Choosing moments to bound the energy of a pentagonal pyramid in the Hubbard model

The six sites have one orbital each, and the 10 bonds are 1–2–3–4–5–6, 1–5, 1–6, 2–6, 3–6 and 4–6. The Hamiltonian is H = −t Σ hᵢⱼ + U Σ nᵢ↑nᵢ↓, where hᵢⱼ = Σσ (c†ᵢσ cⱼσ + h.c.) hops along a bond. Here t = −1 and U = 3, so energies are in units of |t|.

E₀ is the lowest energy of this finite lattice model with six electrons. Which of 11 families of constraints raise a lower bound on it most cheaply?

Bounds are rounded outwards (lower ones down, upper ones up). Unless stated otherwise, gaps and percentages come from the printed numbers.

The one-electron levels are −1.618 (twice), −1.449, 0.618 (twice) and 3.449, so six free electrons close a shell below a gap of 2.067, at a total of −9.37. With the interaction, the best determinant found gives E₀ ≤ −4.757487, and a Lanczos vector of spin 0 over 400 determinants gives E₀ ≤ −5.418206. Their difference, 0.660719, serves as the correlation energy.

A ground state makes the matrix ⟨A†B⟩ positive semidefinite for A, B in any list of operators, and has ⟨A†(Σnᵢ − 6)⟩ = 0, so the least ⟨H⟩ under these conditions is a lower bound. The first list has 1, cᵢσ, nᵢ, nᵢ↑nᵢ↓, cᵢ↑cᵢ↓, the spins Sᵢ and their adjoints. Averaging over spin rotations and the 10 permutations of the sites that preserve H leaves 23 unknown moments, and the bound is −8.944273. No state has the optimal moments found. They make site 6 empty, single and double with probabilities p₀ = 0.000, p₁ = 1.000 and p₂ = 0.000, for which Cauchy–Schwarz limits √(⟨h₁₆⟩² + ⟨h₂₆⟩² + ⟨h₃₆⟩² + ⟨h₄₆⟩² + ⟨h₅₆⟩²) to √(8p₁)(√p₀ + √p₂) = 0.00, yet they have √(0.894² + 0.894² + 0.894² + 0.894² + 0.894²) = 2.00.

At site 1 the equations of motion are
  [c₁↑, H] = c₂↑ + c₅↑ + c₆↑ + 3n₁↓c₁↑,
  [n₁↓c₁↑, H] = 3n₁↓c₁↑ + (n₁↓c₂↑ − S⁻₁c₂↓ + c†₂↓c₁↑c₁↓) + (n₁↓c₅↑ − S⁻₁c₅↓ + c†₅↓c₁↑c₁↓) + (n₁↓c₆↑ − S⁻₁c₆↓ + c†₆↓c₁↑c₁↓).
They suggest some of these 11 candidates, each taken together with adjoints, spin-rotated images and i ↔ j:
- Hubbard operators: nᵢ↓cᵢ↑ on the 6 sites
- bond hops: c†ᵢσ cⱼσ′ on the 10 bonds
- bond pairs: cᵢσ cⱼσ′ on the 10 bonds
- spin-dressed electrons: Sᶻᵢcⱼ↑ + S⁻ᵢcⱼ↓ on the 10 bonds
- charge-dressed electrons: nᵢcⱼ↑ on the 10 bonds
- exchange operators: Sᵢ·Sⱼ on the 10 bonds
- spin twists: Sᵢ×Sⱼ on the 10 bonds
- distant spin dressings: Sᶻᵢcₖ↑ + S⁻ᵢcₖ↓ on the 5 pairs i, k two bonds apart
- distant pair dressings: c†ₖ↓cᵢ↑cᵢ↓ on the 5 pairs i, k two bonds apart
- three-site operators: the spin-½ parts of c†cc, one factor per site, on the 15 connected triples
- three-site density matrices: ρ ⪰ 0 on the 15 connected triples

Each round tries every candidate left. The table gives the share of the remaining gap that it closes, and in brackets the moments that it adds. Of those that close at least 2% and a third of the round's largest share, the best per added moment is kept. A row ends when its family is kept. We stop after six rounds. Figures for sets whose bounds aren't printed use unrounded values.

candidate | round 1 | round 2 | round 3 | round 4 | round 5 | round 6
Hubbard operators | 83% (7)
bond hops | 83% (35) | 16% (32) | 5% (24) | 1% (20) | 1% (0) | 0% (0)
bond pairs | 57% (21) | 0% (18) | 0% (14) | 0% (14) | 1% (0) | 1% (0)
spin-dressed electrons | 0% (34) | 72% (34)
charge-dressed electrons | 55% (33) | 28% (33) | 32% (46) | 9% (48) | 65% (11)
exchange operators | 0% (15) | 0% (15) | 0.3% (13) | 0.1% (10) | 1% (10) | 0.2% (10)
spin twists | 0% (6) | 0% (6) | 0% (6) | 0% (6) | 0% (6) | 0% (6)
distant spin dressings | 0% (12) | 28% (14) | 42% (22)
distant pair dressings | 17% (11) | 3% (14) | 4% (24) | 3% (26) | 27% (17) | 33% (19)
three-site operators | 1% (192) | 42% (225) | 73% (236) | 69% (235)
three-site density matrices | 76% (133) | 52% (126) | 18% (103) | 2% (99) | 11% (60) | 0% (60)

round | added | moments | largest block | seconds for the kept set | E₀ ≥ | gap/correlation energy
1 | Hubbard operators | 30 | 8 | 0.04 | −6.013228 | 90%
2 | spin-dressed electrons | 64 | 19 | 0.09 | −5.586783 | 26%
3 | distant spin dressings | 86 | 24 | 0.1 | −5.515989 | 15%
4 | three-site operators | 321 | 69 | 1.9 | −5.448681 | 4.6%
5 | charge-dressed electrons | 332 | 79 | 2.9 | −5.428781 | 1.6%
6 | distant pair dressings | 351 | 84 | 3.5 | −5.425342 | 1.1%

The spin-dressed electrons work together with the Hubbard operators: they raise the bound by under 0.001 in round 1, but by 0.426445 in round 2. Once the Hubbard operators are in, the gain from bond hops falls from 2.929 to 0.097. Leaving one family out of the final set multiplies its gap by 6.5 (Hubbard operators), 4.3 (spin-dressed electrons), 1.55 (distant spin dressings), 9.2 (three-site operators), 3.1 (charge-dressed electrons) and 1.48 (distant pair dressings).

Here are some uncertified moments of the optima found, beside the symmetry-averaged trial state's. Spin correlations are left out where the energy needn't fix them yet.

moment | round 1 | round 2 | round 6 | trial state
⟨n₁⟩ | 0.971 | 0.957 | 0.949 | 0.949
⟨n₆⟩ | 1.144 | 1.215 | 1.253 | 1.256
⟨n₁↑n₁↓⟩ | 0.103 | 0.132 | 0.144 | 0.145
⟨n₆↑n₆↓⟩ | 0.223 | 0.313 | 0.349 | 0.353
⟨h₁₂⟩ | −0.907 | −0.918 | −0.917 | −0.919
⟨h₁₆⟩ | −0.740 | −0.782 | −0.810 | −0.812
⟨S₁·S₂⟩ | – | −0.153 | −0.119 | −0.118
⟨S₁·S₆⟩ | – | −0.093 | −0.083 | −0.082

The mean occupations per one-electron orbital, each rounded on its own, are:

level | round 1 | round 2 | round 6 | trial state
−1.618 | 1.877 | 1.904 | 1.903 | 1.906
−1.449 | 1.745 | 1.860 | 1.921 | 1.926
0.618 | 0.239 | 0.139 | 0.112 | 0.107
3.449 | 0.022 | 0.054 | 0.050 | 0.048

With the multipliers checked in interval arithmetic, the families kept give −5.425342 ≤ E₀ ≤ −5.418206. For other values of U, here is the bracket with the first list and Hubbard operators, and the share of it that one more family closes.

U | −8 | −2 | 1 | 2 | 4 | 8 | 16
E₀ ≤ | −26.902 | −12.801 | −7.899 | −6.580 | −4.425 | −2.257 | −1.233
E₀ ≥ | −27.766 | −13.010 | −7.969 | −6.861 | −5.358 | −3.724 | −2.252
bond hops | 5% | 7% | 15% | 14% | 17% | 18% | 20%
bond pairs | 0% | 0% | 2% | 0.1% | 0% | 0.2% | 2%
spin-dressed electrons | 18% | 56% | 75% | 74% | 70% | 70% | 83%
charge-dressed electrons | 66% | 56% | 49% | 38% | 22% | 17% | 16%
exchange operators | 0% | 0% | 0% | 0% | 0% | 0% | 0%
spin twists | 0% | 0% | 0% | 0% | 0% | 0% | 0%
distant spin dressings | 1% | 18% | 32% | 31% | 25% | 16% | 10%
distant pair dressings | 8% | 11% | 7% | 5% | 2% | 1% | 0.1%
three-site operators | 18% | 70% | 90% | 66% | 28% | 14% | 9%
three-site density matrices | 49% | 43% | 47% | 50% | 49% | 44% | 54%